Relaxation rate of a birth–death process with mate-limited reproduction

A count n = 0, 1, 2, … rises by one at rate b(n) = 8 + 3n²/(n + 4) (inflow + mate-limited reproduction) and falls by one at rate d(n) = 2n + 0.1n(n − 1) + 0.1n(n − 1)(n − 2) (decay + pairwise competition + three-body loss). Bound the generator's gap Δ, with no cut-off on n.

Bounds are rounded outwards (lower ones down, upper ones up), and the constant B in Hardy's inequality is rounded up. Percentages come from the printed bounds.

For any observable f, the differences f(n+1) − f(n) decay under a tridiagonal matrix whose row n is −d(n), a(n) = b(n) + d(n+1), −b(n+1). Constants drop out, so its lowest level is Δ. A positive trial vector with successive ratios v(n) gives Chen's Barta-type bound Δ ≥ inf κ(n), κ = a(n) − d(n)/v(n−1) − b(n+1)v(n).
With v = 1, κ = (3n⁴ + 26n³ + 41n² − 110n + 280)/[10(n + 4)(n + 5)], and runs 1.4, 0.8, 8/7, 79/35, 61/15, 98/15, …. Its least value is at n = 1, so Δ ≥ 4/5.

From π(n+1)/π(n) = b(n)/d(n+1), the equilibrium π runs 0.018, 0.073, 0.150, 0.208, 0.212, 0.165, 0.10, 0.048, 0.019, 0.0059, …, with median 4. Hardy's inequality gives Δ ≥ 1/(4B), where B is the largest product of a tail's probability and the resistance Σ1/(πb) between it and the median. From the unrounded π, the largest on each side are 0.2408 × 1.075 for n ≤ 2 and 0.1742 × 0.7073 for n ≥ 6. So Δ ≥ 1/(4 × 0.259) ≥ 0.965.

To force κ ≥ x, take p(n) = b(n+1)v(n) from the pivots p(n) = a(n) − x − b(n)d(n)/p(n−1):
n | b | d | a | p at x = 3.34, rounded down | at 3.35, up
0 | 8 | 0 | 10 | 6.66 | 6.65
1 | 8.6 | 2 | 12.8 | 6.877 | 6.864
2 | 10 | 4.2 | 17.2 | 7.752 | 7.732
3 | 83/7 | 7.2 | 821/35 | 9.104 | 9.066
4 | 14 | 11.6 | 32 | 10.82 | 10.74
5 | 49/3 | 18 | 130/3 | 12.82 | 12.61
6 | 18.8 | 27 | 58 | 15.06 | 14.4
7 | 235/11 | 39.2 | 4211/55 | 17.61 | 15.06
8 | 24 | 55.2 | 99.6 | 21.03 | 8.282
9 | 347/13 | 75.6 | 1660/13 | 28.39 | −119.3
10 | 206/7 | 101 | 1130/7 | 53.39 | –
11 | 32.2 | 132 | 201.4 | – | –
As p(10) ≥ b(11), continue with v = 1. Then κ(11 + j) − 3.34 ≥ (15j⁴ + 790j³ + 15218j² + 125833j + 372720)/[50(j + 15)(j + 16)] ≥ 0, so Δ ≥ 3.34. The pivot −119.3 shows that a finite block has a level at or below 3.35, so Δ ≤ 3.35.

The same two tests, with x optimized:
pivots kept | tail v | Δ ≥ | Δ ≤ | width over the best upper bound | seconds
2 | 1 | 0.908 | 7.03 | 183% | 0.1
4 | 1 | 1.64 | 4.53 | 86% | 0.1
6 | 1 | 2.95 | 3.64 | 21% | 0.1
7 | 1 | 3.22 | 3.47 | 7.5% | 0.1
9 | 1 | 3.3353 | 3.354 | 0.56% | 0.1
11 | 1 | 3.34151 | 3.34224 | 0.022% | 0.1
13 | 1 | 3.34171 | 3.34173 | <0.001% | 0.1

So 3.34171 ≤ Δ ≤ 3.34173, a width of under 0.001% of the upper bound. Hardy reaches 29% of that bound, and v = 1 reaches 24%. The test function n has ⟨b⟩/Var n ≈ 14.0/3.24, about 1.29 times that bound (uncertified).